A ±J spin glass on the two-leg ladder, repeating every 24 sites

The infinite two-leg ladder consists of the integer points (x, y) with y = 0 or 1, with metric R² = x² + y². Spins σ = ±1 have H = −Σ J σσ′, with bonds on the pairs at R² = 1. The couplings have period (12,0). A cell's sites are a (0,0), b (1,0), c (2,0), d (3,0), e (4,0), f (5,0), g (6,0), h (7,0), i (8,0), j (9,0), k (10,0), l (11,0), m (0,1), n (1,1), o (2,1), p (3,1), q (4,1), r (5,1), s (6,1), t (7,1), u (8,1), v (9,1), w (10,1), x (11,1). Two letters name a bond, which may cross into the next cell. Unless listed, J = 1.

Sample 1: J = −1 on fg, iu, jk, kw, op.
Sample 2: J = −1 on co, fg, gs, hi, iu, lx, no, op, pq, tu, uv.
Sample 3: J = −1 on am, de, fr, gs, ht, iu, jk, jv, kw, qr, st, uv, wx.
Sample 4: J = −1 on al, bc, de, dp, eq, fr, ht, iu, jk, kw, mx, uv, vw.

Bound each sample's ground-state energy per cell, E₀, over all configurations of the infinite lattice.

Per cell, E = −S + 2W, where S is the sum of the strengths |J|, and W is that sum over the broken (positive) terms. A loop with a negative product of J is frustrated: it must break a bond. If such loops are weighted so that those through each term add to at most its strength, their total weight is at most W. Those tried here repeat no letter, and loops must close in the infinite lattice.

Sample 1 has S = 36. Its shortest candidates have 4 terms (cdpo, fgsr, hiut, ijvu, klxw), and the best weights give W ≥ 4.
The certificate puts weight 1 on cdpo, fgsr, ijvu, klxw. So E₀ ≥ −36 + 2·4 = −28.
Setting σ = +1 only on k breaks fg, iu, kl, op, so W = 4 and E₀ = −28. A ground state can break terms with spare strength only at zero density, and here these are ab, al, am, bc, bn, de, ef, eq, gh, hi, ht, jk, mn, mx, no, pq, qr, st, tu, vw.

Sample 2 has S = 36. Its shortest candidates have 4 terms (alxm, deqp, ghts, hiut, klxw), and the best weights give W ≥ 3.
The certificate puts weight 1 on alxm, deqp, hiut. So E₀ ≥ −36 + 2·3 = −30.
Setting σ = +1 only on g, h, o, u breaks ht, lx, pq, so W = 3 and E₀ = −30. Strength is spare on ab, bc, bn, cd, co, ef, fg, fr, gh, gs, ij, jk, jv, kl, kw, mn, no, op, qr, rs, st, uv, vw, wx.

Sample 3 has S = 36. Its shortest candidates have 4 terms (abnm, alxm, deqp, ghts, ijvu, jkwv), and the best weights give W ≥ 4.
The certificate puts weight 1 on alxm, deqp, ghts, ijvu. So E₀ ≥ −36 + 2·4 = −28.
Setting σ = +1 only on h, i, j, r, s, v, w breaks am, de, gh, jv, so W = 4 and E₀ = −28. Strength is spare on ab, bc, bn, cd, co, ef, fg, fr, hi, jk, kl, kw, mn, no, op, qr, rs, tu, vw, wx.

Sample 4 has S = 36. Its shortest candidates have 4 terms (bcon, cdpo, deqp, fgsr, ghts, jkwv, klxw), and the best weights give W ≥ 4.
The certificate puts weight 1 on bcon, deqp, ghts, klxw. So E₀ ≥ −36 + 2·4 = −28.
Setting σ = +1 only on c, d, k, l, q, r, s, t, u, w, x breaks co, gs, kw, pq, so W = 4 and E₀ = −28. Strength is spare on ab, al, am, cd, ef, fg, fr, hi, ij, iu, jk, jv, mn, mx, op, qr, rs, tu, uv, vw.

All this took 0.1 s.